The best shape of cluster for the spinless model with two repulsions on the chain at n = 1/2

Spinless fermions move on an infinite one-dimensional lattice. The bonds are of two types:
  α: j–(j+1), with t = 1, V = 4
  β (farther pairs): j–(j+2), with t = 0, V = 2
Each site has four bonds.

  H = Σ_bonds [−t T_ij + V q_i q_j],

with T_ij = c†_i c_j + h.c. and q_i = n_i − ½. There are n = 1/2 fermions per site, and e is the ground-state energy per site.

Which of these clusters of six sites gives the highest lower bound on e?
  (a) 0 1 3 5 7 9
  (b) 0 2 4 5 7 9
  (c) 0 1 3 5 6 8
  (d) 0 2 3 5 6 8
  (e) 0 2 3 4 6 8
  (f) 0 1 2 4 5 7
  (g) 0 1 2 3 5 6
  (h) 0 1 2 3 4 6
  (i) 0 1 2 3 4 5

Bounds are rounded outwards (lower ones down, upper ones up), and a tiny safety margin can shift even round values. Gaps come from the printed numbers.

Averaging a ground state over the lattice's symmetries keeps its energy and gives equivalent terms equal means. So if a cluster operator h has the same total coefficient, for each type of term, as one cell of H, then e = ⟨h⟩, which is at least the lowest level λ of h over all sectors of particle number. Particle–hole symmetry makes a chemical potential unnecessary. A cluster's means refer to the lowest state of h, or to a mixture if there are several. A cell has one α bond and one β bond, so with the sites numbered as listed, equal weights are:
cluster | bonds | shape | weight of a bond (α, β) | of a site
(a) | α 12, β 23 34 45 56 | path | 1, 1/4 | 1/6
(b) | α 34, β 12 23 45 56 | path | 1, 1/4 | 1/6
(c) | α 12 45, β 23 34 56 | path | 1/2, 1/3 | 1/6
(d) | α 23 45, β 12 34 56 | path | 1/2, 1/3 | 1/6
(e) | α 23 34, β 12 24 45 56 | triangle, three dangling sites | 1/2, 1/4 | 1/6
(f) | α 12 23 45, β 13 34 56 | triangle, three dangling sites | 1/3, 1/3 | 1/6
(g) | α 12 23 34 56, β 13 24 45 | two triangles, two dangling sites | 1/4, 1/3 | 1/6
(h) | α 12 23 34 45, β 13 24 35 56 | three triangles, one dangling site | 1/4, 1/4 | 1/6
(i) | α 12 23 34 45 56, β 13 24 35 46 | four triangles | 1/5, 1/4 | 1/6

Upper bounds come from trial states. Uncorrelated sites, filled at random, have energy 0. A Hartree–Fock state with about equal densities on all sites gives e ≤ −1.0669. Matrix-product states of bond dimension 16 and 40 give e ≤ −1.0849 and −1.0851. A gap is the distance from a lower bound to −1.0851, relative to the energy 1.0851 gained over the uncorrelated sites.

N lists the particle numbers in one optimal mixture, with uncertified probabilities.
cluster | equal weights | optimized weights | gap | N | seconds
(a) | −2.3828 | −2.1181 | 95% | 1 (0.019), 2 (0.174), 3 (0.613), 4 (0.174), 5 (0.020) | <0.1
(b) | −2.2808 | −2.1181 | 95% | 2 (0.183), 3 (0.634), 4 (0.183) | <0.1
(c) | −2.1280 | −2.1181 | 95% | 3 | <0.1
(d) | −2.0860 | −2.0774 | 91% | 3 | <0.1
(e) | −1.6161 | −1.2072 | 11% | 1 (0.063), 2 (0.251), 3 (0.373), 4 (0.250), 5 (0.063) | <0.1
(f) | −1.6119 | −1.2072 | 11% | 1 (0.03), 2 (0.22), 3 (0.50), 4 (0.22), 5 (0.03) | 0.1
(g) | −1.5631 | −1.2072 | 11% | 2 (0.125), 3 (0.750), 4 (0.125) | 0.1
(h) | −1.2778 | −1.1375 | 4.8% | 2 (0.27), 3 (0.46), 4 (0.27) | 0.1
(i) | −1.2565 | −1.1375 | 4.8% | 3 | 0.1

Clusters (h) and (i) tie for best after optimization, while with equal weights (i) is best. Reweighting helps (e) most, by 0.4089.

The weights of (c) round to
  h = −0.38 T_12 − 0.62 T_45 + 2 q_1 q_2 + 2 q_4 q_5 + 0.76 q_2 q_3 + 0.62 q_3 q_4 + 0.62 q_5 q_6.
With 0, 1, 2, … fermions the lowest levels are about 1.50, −0.43, −2.04, −2.118, −2.04, −0.43, 1.50. The proved minimum gives e ≥ −2.1181.

For (h), h is the sum over rows of the coefficient times the average of the operators.
operators | equal share | mean at equal shares (uncertified) | optimized coefficient, rounded
T_ij on α bonds, total −1:
  T_12 | 1/4 | 0.88 | −0.26
  T_23 | 1/4 | 0.42 | −0.27
  T_34 | 1/4 | 0.64 | −0.21
  T_45 | 1/4 | 0.60 | −0.26
q_i q_j on α bonds, total 4:
  q_1 q_2 | 1/4 | −0.21 | 0.18
  q_2 q_3 | 1/4 | −0.07 | 1.62
  q_3 q_4 | 1/4 | −0.16 | 1.91
  q_4 q_5 | 1/4 | −0.17 | 0.29
q_i q_j on β bonds, total 2:
  q_1 q_3 | 1/4 | 0.03 | 0.29
  q_2 q_4 | 1/4 | 0.01 | 1.23
  q_3 q_5 | 1/4 | 0.09 | 0.48
  q_5 q_6 | 1/4 | −0.18 | 0
The levels are about 1.50, −0.82, −1.137, −1.137, −1.137, −0.82, 1.50. The proved minimum gives e ≥ −1.1375. Equal weights let ⟨T_12⟩ exceed ⟨T_23⟩ by 0.46, and the optimum brings both to about 0.65. Site 6 ends up unused.

The gap 0.0524 of (h) splits among the terms of H by the difference of their uncertified means:
term | coefficient per site | mean in the bound | in the best trial state | part of the gap
T_ij on α bonds | −1 | 0.6525 | 0.6137 | 0.039
q_i q_j on α bonds | 4 | −0.1269 | −0.1241 | 0.011
q_i q_j on β bonds | 2 | 0.0114 | 0.0126 | 0.002

Two shapes can share H, each adding its own λ. Pairing (h) with (a), (b), (c), (d), (e), (f), (g) or (i) gains nothing at this precision.

Result: −1.1375 ≤ e ≤ −1.0851, a gap of 4.8%. The lower bound comes from cluster (h), as worked above. The best mean-field energy found, −1.0669, is too high by 0.0182 to 0.0706.

With V set to zero, the optimized bounds become (a) −1.0001, (b) −1.0001, (c) −1.0001, (d) −1.0001, (e) −0.7072, (f) −0.7072, (g) −0.7072, (h) −0.6667 and (i) −0.6667, so the lead is unchanged.